Building the Kantorovich potential of five electrons on 9 sites of a square lattice

A finite lattice model has five electrons, at most one per site. The sites are A (1,0), B (1,1), C (2,1), D (0,2), E (1,2), F (2,2), G (0,3), H (1,3), J (2,3):

    A
    B C
  D E F
  G H J

The Coulomb pair energy 36/r is rounded to w = 36, 25, 18, 16, 13, 12, 11 at squared distances r² = 1, 2, 4, 5, 8, 9, 10. The mean occupations are ρ = A 0.25, B 0.4, C 0.4, D 0.4, E 0.6, F 0.8, G 0.4, H 0.8, J 0.95. A plan is a mixture of configurations (lists of occupied sites) with these means, and V is the least mean repulsion of any plan. No quantum state with these occupations has less.

The pair energies are
   B  C  D  E  F  G  H  J
A 36 25 16 18 16 11 12 11
B    36 25 36 25 16 18 16
C       16 25 36 13 16 18
D          36 18 36 25 16
E             36 25 36 25
F                16 25 36
G                   36 18
H                      36

Given any potential u on the sites, call a configuration's repulsion minus its sum of u its net energy. If c is the lowest of the 126 net energies, averaging gives V ≥ c + Σ u_i ρ_i. Start from the Fermi–Amaldi potential, 4/5 of Σ_{j≠i} w_ij ρ_j, rounded: u = A 63, B 89, C 85, D 85, E 108, F 94, G 82, H 93, J 82. The lowest is ACEGJ, with c = 189 − 63 − 85 − 108 − 82 − 82 = −231, so V ≥ −231 + 444.45 = 213.45.

If every lowest configuration has at most k electrons in a set S, but ρ(S) > k, raising u on S by δ gains δ(ρ(S) − k), until a fuller configuration ties. Each step scans many sets for an S with a large gain. It lists the configurations that are lowest, then one that ties with them soonest and its present net energy.
1. S = EFHJ has ρ = 3.15 but gets 2 from ACEGJ. AEFGJ has 3 there, at 212 − 63 − 108 − 94 − 82 − 82 = −217, so δ = 14. Now u = (63, 89, 85, 85, 122, 108, 82, 107, 96), c = −259, V ≥ 229.55.
2. S = BCFH has ρ = 2.4 but gets 1 from ACEGJ, AEFGJ. BDFHJ has 3 there, at 240 − 89 − 85 − 108 − 107 − 96 = −245, so δ = 14/2 = 7. Now u = (63, 96, 92, 85, 122, 115, 82, 114, 96), c = −266, V ≥ 239.35.
3. S = CDEFGHJ has ρ = 4.35 but gets 4 from ACEGJ, AEFGJ, BDFHJ. CEFGH has 5 there, at 264 − 92 − 122 − 115 − 82 − 114 = −261, so δ = 5. Now u = (63, 96, 97, 90, 127, 120, 87, 119, 101), c = −286, V ≥ 241.1.
4. S = EFHJ has ρ = 3.15 but gets at most 3 from ACEGJ, AEFGJ, BDFHJ, CEFGH. AEFHJ has 4 there, at 251 − 63 − 127 − 120 − 119 − 101 = −279, so δ = 7. Now u = (63, 96, 97, 90, 134, 127, 87, 126, 108), c = −307, V ≥ 242.15.
5. S = GHJ has ρ = 2.15 but gets 2 from AEFGJ, AEFHJ, BDFHJ, CEFGH. CEGHJ has 3 there, at 248 − 97 − 134 − 87 − 126 − 108 = −304, so δ = 3. Now u = (63, 96, 97, 90, 134, 127, 90, 129, 111), c = −313, V ≥ 242.6.
6. S = BCEFJ has ρ = 3.15 but gets 3 from AEFGJ, AEFHJ, BDFHJ, CEFGH, CEGHJ. CEFGJ has 4 there, at 248 − 97 − 134 − 127 − 90 − 111 = −311, so δ = 2. Now u = (63, 98, 99, 90, 136, 129, 90, 129, 113), c = −319, V ≥ 242.9.
7. S = ABC has ρ = 1.05 but gets 1 from AEFGJ, AEFHJ, BDFHJ, CEFGH, CEFGJ, CEGHJ. ACEHJ has 2 there, at 222 − 63 − 99 − 136 − 129 − 113 = −318, so δ = 1. Now u = (64, 99, 100, 90, 136, 129, 90, 129, 113), c = −320, V ≥ 242.95.

The lowest configurations can now be mixed into ρ, and such a plan attains the bound:
probability | configuration | repulsion | sum of u
0.4 | BDFHJ | 25 + 25 + 18 + 16 + 18 + 25 + 16 + 25 + 36 + 36 = 240 | 560
0.15 | AEFHJ | 18 + 16 + 12 + 11 + 36 + 36 + 25 + 25 + 36 + 36 = 251 | 571
0.15 | CEFGJ | 25 + 36 + 13 + 18 + 36 + 25 + 25 + 16 + 36 + 18 = 248 | 568
0.15 | CEGHJ | 25 + 13 + 16 + 18 + 25 + 36 + 25 + 36 + 18 + 36 = 248 | 568
0.05 | ACEHJ | 25 + 18 + 12 + 11 + 25 + 16 + 18 + 36 + 25 + 36 = 222 | 542
0.05 | AEFGJ | 18 + 16 + 11 + 11 + 36 + 25 + 25 + 16 + 36 + 18 = 212 | 532
0.05 | CEFGH | 25 + 36 + 13 + 16 + 36 + 25 + 36 + 16 + 25 + 36 = 264 | 584
Hence V = 0.4·240 + 0.15·251 + 0.15·248 + 0.15·248 + 0.05·222 + 0.05·212 + 0.05·264 = 242.95, which is 34.93 below the mean field, Σ_{i<j} w_ij ρ_i ρ_j ≈ 277.88. Relative to that 34.93, the gap was 84% initially, 10% after step 2, 2.3% after step 4 and 0.14% after step 6.

An error in the potential leaves the bound valid, at this price:
change | a lowest configuration | change in c | change in Σ u_i ρ_i | loss
u_J + 5 | ACEHJ | −5 | 4.75 | 0.25
u_J − 5 | CEFGH | 0 | −4.75 | 4.75
u_H + 5 | ACEHJ | −5 | 4 | 1
u_H − 5 | AEFGJ | 0 | −4 | 4
u_B + 5 | BDFHJ | −5 | 2 | 3
u_B − 5 | ACEHJ | 0 | −2 | 2
u_D + 5 | BDFHJ | −5 | 2 | 3
u_D − 5 | ACEHJ | 0 | −2 | 2